A waveguide of width 4 with one bulge

x | 0 | 2 | 8 | 14 | 16 | 20 | 23
ceiling | 4 | 7 | 8 | 8 | 6 | 3 | 4
floor | 0 | 0 | 0 | 0 | 0 | 0 | 0

Two hard walls run straight between these heights, and level beyond them. Bound the eigenvalues λₙ of −∇² below the continuum.

Bounds are rounded outwards (lower ones down, upper ones up), and all levels with the potential V are rounded down. Gaps and percentages come from the printed numbers.

The continuum's edge is π²/16 = 0.6168503. A cross-section of width w costs at least V = π²/w², so the lowest level of −f″ + Vf is a lower bound. Trial states f(x) times the local transverse ground state instead see W = V + (π²(a² + ab + b²)/3 + (a − b)²/4)/w², where a and b are the floor's and ceiling's slopes. So every level of −f″ + Wf is an upper bound (Born–Huang).

x | w | a, b | Ww²
0 to 2 | 4 to 7 | 0, 3/2 | 7π²/4 + 9/16 = 17.83
2 to 8 | 7 to 8 | 0, 1/6 | 109π²/108 + 1/144 = 9.968
8 to 14 | 8 | 0, 0 | π² = 9.870
14 to 16 | 8 to 6 | 0, −1 | 4π²/3 + 1/4 = 13.41
16 to 20 | 6 to 3 | 0, −3/4 | 19π²/16 + 9/64 = 11.86
20 to 23 | 3 to 4 | 0, 1/3 | 28π²/27 + 1/36 = 10.26

At the energy edge − κ², the solution that decays on the left starts with f′/f = κ. By Sturm, a level lies lower exactly if f has a node or ends with f′/f < −κ. In unit steps, integrate with each step's least V at κ = 0.66, and with its largest W at κ = 0.64. The integration carries unrounded values.

to x | w there | least V | f′/f | largest W | f′/f
1 | 11/2 | 0.326 | 0.490 | 1.115 | 0.899
2 | 7 | 0.201 | 0.343 | 0.590 | 0.688
3 | 43/6 | 0.192 | 0.264 | 0.203 | 0.405
4 | 22/3 | 0.184 | 0.211 | 0.194 | 0.279
5 | 15/2 | 0.175 | 0.169 | 0.185 | 0.200
6 | 23/3 | 0.168 | 0.133 | 0.177 | 0.141
7 | 47/6 | 0.161 | 0.099 | 0.170 | 0.090
8 | 8 | 0.154 | 0.065 | 0.162 | 0.041
9 | 8 | 0.154 | 0.036 | 0.154 | −0.012
10 | 8 | 0.154 | 0.008 | 0.154 | −0.067
11 | 8 | 0.154 | −0.019 | 0.154 | −0.130
12 | 8 | 0.154 | −0.047 | 0.154 | −0.212
13 | 8 | 0.154 | −0.078 | 0.154 | −0.340
14 | 8 | 0.154 | −0.114 | 0.154 | −0.602
15 | 7 | 0.154 | −0.160 | 0.274 | −1.306
16 | 6 | 0.201 | −0.167 | 0.372 | node
17 | 21/4 | 0.274 | −0.091 | 0.430 | –
18 | 9/2 | 0.358 | 0.083 | 0.586 | –
19 | 15/4 | 0.487 | 0.336 | 0.843 | –
20 | 3 | 0.702 | 0.607 | 1.318 | –
21 | 10/3 | 0.888 | 0.792 | 1.140 | –
22 | 11/3 | 0.734 | 0.754 | 0.924 | –
23 | 4 | 0.617 | 0.684 | 0.763 | –

The first ends above −0.66 with no node, so no level is below 0.1812. The second has a node, so λ₁ ≤ 0.2073. These and finer steps give these levels, where with V only the first is a bound:

step | levels with V | with W
1 | 0.1868, 0.2725, 0.3938, 0.5407 | 0.2014, 0.3215, 0.4911
1/4 | 0.1897, 0.2812, 0.4097, 0.5628 | 0.1981, 0.3107, 0.4686
1/32 | 0.1906, 0.2840, 0.4148, 0.5698 | 0.1972, 0.3079, 0.4626

Cutting off a lead 1.5 widths down with a Robin wall of coefficient κ leaves a tail that costs at least its threshold minus κ². So λₙ is at least the smaller of that and the cut region's n-th level, which finite elements bound by Lehmann–Goerisch. The same functions, with tails that decay at the rate κ, give upper bounds. Binding is the edge minus the upper bound.

n | κ | lower | upper | binding/edge | gap/binding
1 | 0.6487 | 0.195865 | 0.195866 | 68.2% | 0.00024%
2 | 0.5605 | 0.302585 | 0.302586 | 50.9% | 0.00032%
3 | 0.412 | 0.447006 | 0.447008 | 27.5% | 0.0012%
4 | 0.142 | 0.596651 | 0.596658 | 3.27% | 0.035%

Neumann cuts at x = 0 and 23 leave level 5 at or above 0.6819, so exactly four levels lie below the edge. Of the binding energies of the first four, in steps of 1/32, V gives 101%, 106%, 119% and 233%, and W gives 100%, 98%, 91% and nothing.